Closing an energy window from both sides: 8 electrons in 8 orbitals of the molecule ONCC[SiH3] with its Si–H12, Si–H13 and Si–H14 bonds stretched to 3.40 Å

The molecule C₂H₉NOSi (SMILES ONCC[SiH3], with its heavy atoms numbered from the left), with its Si–H12, Si–H13 and Si–H14 bonds stretched from 1.46 to 3.40 Å. Bond lengths in Å: C4–Si 1.90. We keep 8 electrons in 8 atom-centred combinations of RHF/6-31G orbitals, and freeze the other 42. They are 1 = sp(C4→Si), 2 = sp(Si→C4), 3 = s(Si), 4 = p(Si), 5 = s(H12), 6 = s(H14), 7 = p′(Si), 8 = s(H13).

H = Σ h_pq E_pq + ½ Σ (pq|rs)(E_pq E_rs − δ_qr E_ps), where E_pq = a_p†a_q + b_p†b_q, and a and b annihilate up and down electrons. Our bounds are for this finite model, defined by these rounded integrals, with h_pq = h_qp, (pq|rs) = (qp|rs) = (rs|pq) and all others zero. Repulsion integrals under 3 were replaced by their mean field. All energies are in millihartree.
h11 = −2090, h22 = −2081, h33 = −2275, h44 = −1976, h55 = −1444, h66 = −1446, h77 = −1979, h88 = −1444, h12 = −344, h13 = −73, h14 = 9, h15 = 6, h16 = 4, h17 = 9, h18 = 5, h23 = −150, h24 = −10, h25 = 12, h26 = 8, h27 = −2, h28 = 8, h34 = −6, h35 = −11, h36 = −12, h37 = −5, h38 = −12, h45 = −10, h46 = 8, h47 = −1, h56 = −2, h57 = −11, h58 = −2, h67 = 5, h68 = −2, h78 = 7
(11|11) = 753, (11|22) = 369, (11|33) = 247, (11|44) = 269, (11|55) = 129, (11|66) = 129, (11|77) = 268, (11|88) = 129, (22|22) = 443, (22|33) = 373, (22|44) = 352, (22|55) = 152, (22|66) = 152, (22|77) = 352, (22|88) = 152, (33|33) = 438, (33|44) = 366, (33|55) = 167, (33|66) = 163, (33|77) = 367, (33|88) = 163, (44|44) = 364, (44|55) = 159, (44|66) = 170, (44|77) = 323, (44|88) = 152, (55|55) = 606, (55|66) = 98, (55|77) = 160, (55|88) = 98, (66|66) = 607, (66|77) = 152, (66|88) = 98, (77|77) = 365, (77|88) = 171, (88|88) = 607
(12|12) = 15, (13|13) = 4, (23|23) = 55, (24|24) = 30, (27|27) = 30, (34|34) = 75, (37|37) = 76, (46|46) = 3, (47|47) = 21, (78|78) = 3
(11|12) = 16, (11|13) = −31, (11|17) = −3, (11|23) = 60, (11|34) = −3, (11|37) = −3, (11|45) = 6, (11|46) = −9, (11|57) = 7, (11|78) = −8, (22|12) = 28, (22|13) = 3, (22|23) = 43, (22|45) = 8, (22|46) = −11, (22|48) = 3, (22|57) = 8, (22|67) = 3, (22|78) = −11, (33|13) = 13, (33|23) = −23, (33|27) = −3, (33|35) = −3, (33|45) = 7, (33|46) = −10, (33|48) = 3, (33|57) = 7, (33|78) = −10, (44|12) = 8, (44|13) = 3, (44|23) = 17, (44|45) = 7, (44|46) = −9, (44|48) = 3, (44|57) = 6, (44|78) = −8, (55|23) = −8, (55|34) = −22, (55|35) = −7, (55|37) = −23, (55|45) = 5, (55|47) = 8, (55|56) = 7, (55|57) = 5, (55|58) = 7, (66|23) = −5, (66|24) = 4, (66|34) = 31, (66|36) = −6, (66|37) = −7, (66|46) = −7, (66|47) = −4, (66|56) = 7, (66|68) = 7, (77|12) = 8, (77|13) = 4, (77|23) = 17, (77|45) = 5, (77|46) = −8, (77|57) = 7, (77|78) = −9, (88|23) = −5, (88|27) = 4, (88|34) = −8, (88|37) = 31, (88|38) = −6, (88|47) = −5, (88|58) = 7, (88|68) = 7, (88|78) = −8
(12|23) = 15, (13|23) = −9, (24|34) = 21, (26|34) = −3, (27|37) = 21, (28|37) = −3, (34|36) = −4, (34|46) = 3, (37|38) = −4, (37|78) = 3

We want a narrow window on the energy E of the lowest singlet. Is the lower bound or the trial state more at fault? The variational 2-RDM (two-electron reduced density matrix) lower bound, or bootstrap, is a semidefinite program. Its unknowns are the one- and two-body moments (expectation values), and it minimizes ⟨H⟩ under conditions that the true state meets. The moments that it finds, the minimizer, need not be those of any state. They can be taken real, and averaged over spin rotations. We start with the sum rules ⟨N⟩ = 8, ⟨E_pq N⟩ = 8⟨E_pq⟩ and ⟨S²⟩ = 0, and with ⟨O†O⟩ ≥ 0 for every O that removes two electrons (the P condition), adds two (Q) or moves one (G). At each step we try further conditions, going on to larger ones, up to a limit, if none gains much. We shortlist them by their results, and from that list keep the cheapest that gains at least nine tenths as much as the best. We then try some larger trial states, and take the smallest that would gain more than that condition did. As if full CI were out of reach, we allow at most 1499 coefficients.

For orbital 1, say, α1 = a1†a1, β1 = b1†b1, α1′ = 1 − α1, n1 = E11, m1 = 2 − n1, q1 = n1 − 1, S1 is its spin, and s1 projects on single occupation. A configuration lists the number of electrons in each orbital. The upper bound comes from a cheap configuration-interaction (CI) trial state, here CI with a fixed number of electrons in each group of orbitals (2 in {1,2}, 2 in {3,4}, 2 in {5,6}, 2 in {7,8}), at −9719.238. Its main configurations, with their weights rounded down, are 11201111 50.7%, 20201111 30.9%, 02201111 9.7%, 11201102 2.9%, 20201102 1.5%, 11021111 1.0%. We pair the orbitals whose charges are most anticorrelated in the minimizer, and later add configurations in order of their gains in perturbation theory. Numbers are computed in floating point unless they are called proved. Proved bounds are rounded outwards. Unproved energies and gains can be off by 1 in their last digit, as we round them so that they add up. Working uses the printed numbers, an expectation value given without working uses the unrounded moments, and a 0 may be a small number rounded.

Step 1. P, Q and G give −9769.475, which leaves a gap of 50.237. We show a few of the moments, rounded, in units of 10⁻⁴. We mostly pick ones that differ a lot from the trial state's, or that a test below depends on.
moment | meaning | trial state | minimizer
q7 | excess electrons in p′(Si) | −415 | −4567
s4 | p(Si) singly occupied | 13 | 4829
m3q7 | holes in s(Si) times excess electrons in p′(Si) | −16 | 456
S4·S6 | spin correlation of p(Si) and s(H14) | 0 | −2974
S5·S6 | spin correlation of s(H12) and s(H14) | −7497 | −1747
E64 | an electron from p(Si) to s(H14) | 0 | 3216
E73² | a pair from s(Si) to p′(Si) | 0 | −2146
Against the trial state, the minimizer changes the terms of H that move no electrons by +43.21. Among the others, it saves most on moving an electron from p(Si) to s(H14) (−22.97), then a pair from s(Si) to p′(Si) (−16.31), then an electron from s(H12) to p′(Si) (−11.73).

Erdahl's T1 condition is ⟨O†O + OO†⟩ ≥ 0 for any sum O of products of three annihilators. The three-body terms cancel. T2 is like T1, but for products of a creator followed by two annihilators. The negative eigenvalues of the whole T1 matrix, over spin orbitals, add up to −19387 in those units, with most weight on products of the orbitals 347 (7%), 378 (4%), 346 (4%) and 345 (3%). Those of T2 add up to −82723, led by 3†38 (1%), 3†37 (1%), 3†34 (1%) and 3†36 (1%).

To find the numbered tests, we scan thousands of simple inequalities at the minimizer, and pick a few that it breaks, favouring short ones with a large estimated gain.

(1) This tests the amplitude for moving a pair from p(Si) to p′(Si) with the T1 operators u = a3a4b4, v = a3a7b7 and w = a7a8b8, writing (u,v) for ⟨u†v + vu†⟩.
(u,u) = ⟨α3α4β4 + α3′α4′β4′⟩ = ⟨α3′ − α3′α4 − α3′β4 + α4β4⟩ = 846 − 482 − 597 + 184 = −49, which is already impossible
(v,v) = ⟨α3α7β7 + α3′α7′β7′⟩ = ⟨α3′ − α3′α7 − α3′β7 + α7β7⟩ = 846 − 479 − 596 + 183 = −46, which is already impossible
(w,w) = ⟨α7α8β8 + α7′α8′β8′⟩ = ⟨1 − α7 − α8 − β8 + α7α8 + α7β8 + α8β8⟩ = 10000 − 2717 − 5208 − 5208 + 276 + 2312 + 542 = −3, which is already impossible
(u,v) = ⟨a7†b7†b4a4⟩ = 143
(u,w) = 0
(v,w) = ⟨−a8†b8†b7a3⟩ = −61
For O = 2u − 2v − w, (O,O) = 4(−49) + 4(−46) + (−3) − 8(143) − 4(0) + 4(−61) = −1771, which is impossible. The trial state gives 503.

(2) X = α7 + β7 + α8 + β8 − α3′ − 1 takes integer values, so X(X − 1) ≥ 0.
⟨½X(X − 1)⟩ = ⟨1 + 2 α3′ − α7 − β7 − α8 − β8 − α3′α7 − α3′β7 − α3′α8 − α3′β8 + α7β7 + α7α8 + β7α8 + α7β8 + β7β8 + α8β8⟩ = 10000 + 2(846) − 2717 − 2717 − 5208 − 5208 − 479 − 596 − 510 − 346 + 183 + 276 + 2312 + 2312 + 276 + 542 = −188, which is impossible. The trial state gives 0.

T2′ extends T2 by letting each of its two squares add its own single annihilators, on any of the same orbitals, to O. Braces limit O to some orbitals. Three sets in braces give the orbitals for each of O's three factors. We can ask that a few orbitals have a positive reduced density matrix, with only the electron numbers and spins that the other orbitals can complete. Its higher moments are new unknowns, shared with any other condition on those orbitals.
A condition's cost is its number of Lagrange multipliers: one for an equation or inequality, and r(r + 1)/2 for each spin block with r rows, which makes 6304 for P, Q and G. Its least eigenvalue is that of its matrix at the current minimizer, in the moments' units, with a row for each distinct product of operators. Its gain is the rise in the bound when we add it and solve again. A density matrix has a row for each allowed state. Higher moments are chosen to make the least eigenvalue as large as possible, even where kept conditions share them.
To search for good orbitals for a type of condition, we estimate the gains of many choices, solve with up to three of the most promising, and list the best. Other candidates may just take the orbitals of a numbered test. In all we solve with 12 conditions, and list 8.
condition | cost | least eigenvalue | gain
density matrix of {3,7,8} | 105 | −17 | 1.705
(2) for every choice of orbitals | 168 | – | 0.507
T1 on {3,4,7,8} | 220 | −259 | 2.187
T2 on {3,4,6}†{3,6}{3,4,6} | 345 | −130 | 0.536
T2′ on {1,2,3} | 606 | −130 | 2.898
density matrix of {1,2,3,4} | 945 | −3.0 | 5.371
density matrix of {3,4,7,8} | 945 | −6.4 | 3.681
T1 on {3,6,7}{4,7,8}{2,4,6,7} | 1299 | −281 | 4.139
We keep the density matrix of {1,2,3,4}, and the gap falls to 44.866.

We can also lower the upper bound. The trial state has 150 coefficients, one for each spin-adapted configuration, and we try some with more.
trial state | coefficients | fall in energy
the same CI with 22001111, 21101111, 11211011, 11101112, 12101111, 20211011, 11210111 and 20101112 added | 181 | 6.057
CI with at most two singly occupied orbitals | 630 | −685.954
CISD (up to two electrons moved from 11201111) | 744 | 14.918
CISDT (up to three electrons moved from 11201111) | 1484 | 27.503
We move to the same CI with 22001111, 21101111, 11211011, 11101112, 12101111, 20211011, 11210111 and 20101112 added, at −9725.295, and the gap falls to 38.809.

Step 2.
moment | meaning | trial state | minimizer
q7 | excess electrons in p′(Si) | −410 | −4495
s4 | p(Si) singly occupied | 53 | 4268
S4·S6 | spin correlation of p(Si) and s(H14) | −5 | −2735
S5·S6 | spin correlation of s(H12) and s(H14) | −7464 | −2035
E64 | an electron from p(Si) to s(H14) | 556 | 3109

The negative eigenvalues of T1 add up to −15598, led by 347 (7%), 346 (5%), 378 (4%) and 578 (4%). Those of T2 add up to −66295, led by 3†38 (2%), 3†36 (2%), 3†35 (2%) and 3†37 (2%).

(3) X = α4 + β4 + α6 + β6 − α3′ − 1 takes integer values, so X(X − 1) ≥ 0.
⟨½X(X − 1)⟩ = ⟨1 + 2 α3′ − α4 − β4 − α6 − β6 − α3′α4 − α3′β4 − α3′α6 − α3′β6 + α4β4 + α4α6 + β4α6 + α4β6 + β4β6 + α6β6⟩ = 10000 + 2(715) − 2389 − 2389 − 5194 − 5194 − 442 − 501 − 401 − 320 + 255 + 226 + 2049 + 2049 + 226 + 514 = −81, which is impossible. The trial state gives 28.6.

(4) This tests the spins and occupations of s(Si), p(Si) and p′(Si) with the T1 operators u = a3a4b7, v = a3b4a7 and w = a3a5b5.
(u,u) = ⟨α3α4β7 + α3′α4′β7′⟩ = ⟨α3′ − α3′α4 − α3′β7 + α4β7⟩ = 715 − 442 − 501 + 274 = 46
(v,v) = ⟨α3β4α7 + α3′β4′α7′⟩ = ⟨α3′ − α3′β4 − α3′α7 + β4α7⟩ = 715 − 501 − 409 + 274 = 79
(w,w) = ⟨α3α5β5 + α3′α5′β5′⟩ = ⟨α3′ − α3′α5 − α3′β5 + α5β5⟩ = 715 − 461 − 288 + 543 = 509
(u,v) = ⟨−a4†b7†b4a7⟩ = 229
(u,w) = ⟨a4†b7†b5a5⟩ = 53
(v,w) = ⟨−a7†b4†b5a5⟩ = −53
For O = 4u − 4v − w, (O,O) = 16(46) + 16(79) + 509 − 32(229) − 8(53) + 8(−53) = −5667, which is impossible. The trial state gives 829.

We solve with 13 conditions, and list 9.
condition | cost | least eigenvalue | gain
T1 on {3}{4,5}{5,7} | 34 | −192 | 0.669
density matrix of {3,4,6} | 105 | −13 | 1.504
(3) for every choice of orbitals | 168 | – | 0.169
T1 on {3,4,5,7} | 220 | −219 | 1.533
T1 on {3,4,8}{4,7,8}{5,7,8} | 520 | −257 | 2.351
T2′ on {3,7,8} | 606 | −158 | 0.902
T1 on {3,4,5,7,8} | 875 | −361 | 4.156
T2 on {3,7,8}†{3,5,8}{3,5,7,8} | 1206 | −171 | 1.161
T1 on {3,6,7}{4,7,8}{2,4,6,7} | 1299 | −257 | 3.401
We keep T1 on {3,4,5,7,8}, and the gap falls to 34.653.

trial state | coefficients | fall in energy
the same CI with 02211011, 20210111 and 02101112 added | 187 | 1.776
the same CI with 02211011, 20210111, 02101112, 11202101, 11102111, 11101211, 10201112 and 11001122 added | 203 | 2.914
CISD (up to two electrons moved from 11201111) | 744 | 8.861
CISDT (up to three electrons moved from 11201111) | 1484 | 21.446
We move to CISD (up to two electrons moved from 11201111), at −9734.156, and the gap falls to 25.792.

Step 3.
moment | meaning | trial state | minimizer
S4·S6 | spin correlation of p(Si) and s(H14) | −1085 | −2811
S5·S8 | spin correlation of s(H12) and s(H13) | 692 | −1586
E64 | an electron from p(Si) to s(H14) | 1493 | 3197
E86n8 | an electron from s(H14) to s(H13), times electrons in s(H13) | −355 | −974
E86E78 | electrons from s(H14) to s(H13) and from s(H13) to p′(Si) | −1527 | −2788
Against the trial state, the minimizer changes the terms of H that move no electrons by +32.30. Among the others, it saves most on moving an electron from p(Si) to s(H14) (−12.47), then a pair from s(Si) to p′(Si) (−12.21), then a pair from s(Si) to p(Si) (−9.88).

The negative eigenvalues of T1 add up to −11995, led by 347 (6%), 568 (4%), 668 (4%) and 566 (4%). Those of T2 add up to −46253, led by 3†36 (2%), 6†68 (1%), 3†38 (1%) and 3†34 (1%).

(5) This tests the amplitude for moving an electron from s(H14) to s(H13) with the T1 operators u = a6b6a8, v = a6a8b8 and w = a6a7b8.
(u,u) = ⟨α6β6α8 + α6′β6′α8′⟩ = ⟨1 − α6 − β6 − α8 + α6β6 + α6α8 + β6α8⟩ = 292
(v,v) = ⟨α6α8β8 + α6′α8′β8′⟩ = ⟨1 − α6 − α8 − β8 + α6α8 + α6β8 + α8β8⟩ = 265
(w,w) = ⟨α6α7β8 + α6′α7′β8′⟩ = ⟨1 − α6 − α7 − β8 + α6α7 + α6β8 + α7β8⟩ = 4558
(u,v) = ⟨b8†b6 − b8†b6α6 − b8†b6α8⟩ = 349
(u,w) = ⟨−a7†b8†b6a8⟩ = 1039
(v,w) = ⟨−a8†a7 + a8†a7α6 + a8†a7β8⟩ = 132
For O = 6u − 4v − w, (O,O) = 36(292) + 16(265) + 4558 − 48(349) − 12(1039) + 8(132) = −8854, which is impossible. The trial state gives 5308.

We solve with 11 conditions, and list 7.
condition | cost | least eigenvalue | gain
T1 on {6}{8}{6,7,8} | 11 | −185 | 0.294
(5) for every choice of orbitals | 336 | – | 0.453
T2′ on {3,4,6} | 606 | −127 | 0.841
T1 on {3,4,6,7,8} | 875 | −424 | 2.091
density matrix of {3,4,5,6} | 945 | −5.3 | 2.581
T1 on {3,6,7}{4,7,8}{2,4,6,7} | 1299 | −229 | 1.403
T2 on {1,3,5,6}†{3,4}{4,5,6,8} | 2236 | −137 | 0.955
We keep the density matrix of {3,4,5,6}, and the gap falls to 23.211.

trial state | coefficients | fall in energy
the same CI with 20021111, 02021111 and 20011121 added | 750 | 5.220
the same CI with 20021111, 02021111, 20011121, 20221001, 20112101, 02011121, 22011101 and 20111102 added | 759 | 7.088
multireference CISD (up to two electrons moved from 11201111 or 20201111) | 828 | 6.428
CISDT (up to three electrons moved from 11201111) | 1484 | 12.585
We move to the same CI with 20021111, 02021111 and 20011121 added, at −9739.376, and the gap falls to 17.991.

Step 4.
moment | meaning | trial state | minimizer
S4·S6 | spin correlation of p(Si) and s(H14) | −902 | −2423
S5·S8 | spin correlation of s(H12) and s(H13) | 965 | −1118
E64 | an electron from p(Si) to s(H14) | 1382 | 2850
E86n8 | an electron from s(H14) to s(H13), times electrons in s(H13) | −332 | −1027
E87q6 | an electron from p′(Si) to s(H13), times excess electrons in s(H14) | 23 | −171

The negative eigenvalues of T1 add up to −8813, led by 347 (5%), 668 (5%), 688 (4%) and 346 (4%). Those of T2 add up to −35111, led by 6†68 (2%), 6†45 (1%), 8†68 (1%) and 6†78 (1%).

(6) This tests the amplitude for moving an electron from s(H14) to s(H13) with the T1 operators u = a6b6a8, v = a6a8b8 and w = a6b6a7.
(u,u) = ⟨α6β6α8 + α6′β6′α8′⟩ = ⟨1 − α6 − β6 − α8 + α6β6 + α6α8 + β6α8⟩ = 250
(v,v) = ⟨α6α8β8 + α6′α8′β8′⟩ = ⟨1 − α6 − α8 − β8 + α6α8 + α6β8 + α8β8⟩ = 278
(w,w) = ⟨α6β6α7 + α6′β6′α7′⟩ = ⟨1 − α6 − β6 − α7 + α6β6 + α6α7 + β6α7⟩ = 163
(u,v) = ⟨b8†b6 − b8†b6α6 − b8†b6α8⟩ = 363
(u,w) = ⟨−a8†a7 + a8†a7α6 + a8†a7β6⟩ = −85
(v,w) = ⟨−a8†b8†b6a7⟩ = 55
For O = 2u − 2v + w, (O,O) = 4(250) + 4(278) + 163 − 8(363) + 4(−85) − 4(55) = −1189, which is impossible. The trial state gives 779.

Doublet or quartet limits O to that spin.
We solve with 17 conditions, and list 9. From a long list like this one we also drop some at random, but never the best of all.
condition | cost | least eigenvalue | gain
density matrix of {6,7,8} | 105 | −20 | 0.621
T2 on {4,6,7}†{6,8}{4,7,8} | 681 | −147 | 0.143
T1 on {3,4,6,7,8} | 875 | −464 | 1.377
quartet T2 on {3,4,6,7,8} | 1275 | −293 | 0.672
T2′ on {4,6,7,8} | 2928 | −297 | 0.833
T1 on {1,6}{2,3,6,7,8}{2,3,4,5,6,7,8} | 4081 | −422 | 1.909
quartet T2 on {1,2,4,6,7,8} | 4095 | −271 | 0.951
T2 on {3,4,6,7,8}†{3,6,8}{4,6,7,8} | 6085 | −354 | 1.209
T1 on {1,2,3,4,6,7,8} | 6958 | −503 | 3.179
We keep T1 on {1,2,3,4,6,7,8}, and the gap falls to 14.812.

trial state | coefficients | fall in energy
the same CI with 02011121, 20112101 and 20221001 added | 755 | 1.210
the same CI with 02011121, 20112101, 20221001, 22011101, 20111102, 11021102, 20001122 and 20111201 added | 764 | 2.342
multireference CISD (up to two electrons moved from 11201111, 20201111 or 11211101) | 1001 | 3.958
CISDT (up to three electrons moved from 11201111) | 1484 | 7.365
We move to multireference CISD (up to two electrons moved from 11201111, 20201111 or 11211101), at −9743.334, and the gap falls to 10.854.

Step 5.
moment | meaning | trial state | minimizer
S4·S5 | spin correlation of p(Si) and s(H12) | −1772 | −1400
S5·S6 | spin correlation of s(H12) and s(H14) | −1726 | −2151
S6·S8 | spin correlation of s(H14) and s(H13) | −3919 | −3436
E23 | an electron from s(Si) to sp(Si→C4) | 30 | 167
E43² | a pair from s(Si) to p(Si) | −927 | −1731
Against the trial state, the minimizer changes the terms of H that move no electrons by +15.50. Among the others, it saves most on moving a pair from s(Si) to p(Si) (−6.03), then an electron from s(Si) to sp(Si→C4) (−4.56), then a pair from s(Si) to p′(Si) (−3.35).

The negative eigenvalues of T1 add up to −3404, led by 125 (6%), 345 (6%), 124 (4%) and 347 (4%). Those of T2 add up to −14989, led by 5†12 (2%), 3†37 (2%), 3†35 (2%) and 4†57 (2%).

We solve with 11 conditions, and list 8.
condition | cost | least eigenvalue | gain
density matrices of {1,2,5}, {1,2,7}, {3,7,8} and {5,7,8} | 420 | −3.4 | 0.275
density matrix of {3,5,7,8} | 945 | −1.3 | 0.754
T1 on {4,5,7}{1,2,3,5,6}{1,2,3,5,6} | 2836 | −68 | 0.445
T1 on {1,6}{2,3,6,7,8}{2,3,4,5,6,7,8} | 4081 | −54 | 0.146
quartet T2 on {1,2,3,4,5,7} | 4095 | −91 | 0.592
T2 on {3,4,5,6,7}†{1,2}{1,2,3,4,5,6,7} | 8800 | −90 | 0.377
quartet T2 on {2,3,4,5,7,8}†{1,3,4,5,6,7,8}{2,3,4,5,6,7,8} | 14196 | −140 | 1.209
all of T1 | 15792 | −167 | 2.066
The last addition has cut the gain of T1 on {1,6}{2,3,6,7,8}{2,3,4,5,6,7,8} from 1.909 to 0.146. We keep all of T1, and the gap falls to 8.788.

trial state | coefficients | fall in energy
the same CI with 02021111, 02011121 and 20021102 added | 1006 | 2.315
the same CI with 02021111, 02011121, 20021102, 20021201, 20022101, 22002101, 02001221 and 02001122 added | 1011 | 2.685
CISDT (up to three electrons moved from 11201111) | 1484 | 3.407
We move to the same CI with 02021111, 02011121 and 20021102 added, at −9745.649, and the gap falls to 6.473.

Step 6.
moment | meaning | trial state | minimizer
S4·S5 | spin correlation of p(Si) and s(H12) | −1770 | −1466
S5·S6 | spin correlation of s(H12) and s(H14) | −1769 | −2058
S6·S8 | spin correlation of s(H14) and s(H13) | −3919 | −3364
E23 | an electron from s(Si) to sp(Si→C4) | 40 | 140
E87 | an electron from p′(Si) to s(H13) | 2757 | 3128

The whole T1 matrix has hardly any negative part. The negative eigenvalues of T2 add up to −2209, led by 3†37 (5%), 3†38 (4%), 3†34 (3%) and 3†35 (3%).

We solve with 5 conditions, and list 4.
condition | cost | least eigenvalue | gain
T1 on {1,2,3,4,5,6,7} | 6958 | 0.71 | 0.000
quartet T2 on {2,3,4,5,7,8}†{1,3,4,5,6,7,8}{2,3,4,5,6,7,8} | 14196 | −28 | 0.275
quartet T2 | 25200 | −41 | 0.472
T2 on {1,2,3,5,7,8} | 27531 | −39 | 0.278
We keep quartet T2, and the gap falls to 6.001.

trial state | coefficients | fall in energy
the same CI with 02021102, 02001221 and 20021201 added | 1009 | 0.267
the same CI with 02021102, 02001221, 20021201, 20022101, 22002101, 02001122, 02102102 and 02102201 added | 1014 | 0.585
CISDT (up to three electrons moved from 11201111) | 1484 | 1.092
We move to the same CI with 02021102, 02001221, 20021201, 20022101, 22002101, 02001122, 02102102 and 02102201 added, at −9746.234, and the gap falls to 5.416.

We stop here, as the conditions' gains have become small next to their total so far.

These six additions cost 50715. Leaving out each addition in turn would lose 0.447, 0.000, 0.241, 0.000, 0.982 and 0.472. So T1 on {1,2,3,4,6,7,8}, for one, could now be dropped. For comparison, with the last trial state, P, Q and G would leave 8.162 with all of T1 at a cost of 15792, or 3.522 with all of T2′ at a cost of 164856.

For the conditions that we kept, the Lagrange multipliers write H as a constant plus terms with nonnegative expectation values (a sum-of-squares certificate, too long to print). Rounding them and the trial state, checking in exact arithmetic and rounding the result outwards proves −9751.651 ≤ E ≤ −9746.234.
Evaluating the certificate in the trial state shows where the remaining gap is, rounded so as to add up: 0.282 in P, 0.833 in Q, 1.284 in G, 0.393 in the density matrix of {1,2,3,4}, 0.275 in the density matrix of {3,4,5,6}, 1.502 in all of T1 and 0.847 in quartet T2. The other conditions have under 0.001 each. Full CI, which is affordable here, gives −9747.607, so 1.373 of the gap is the trial state's own error.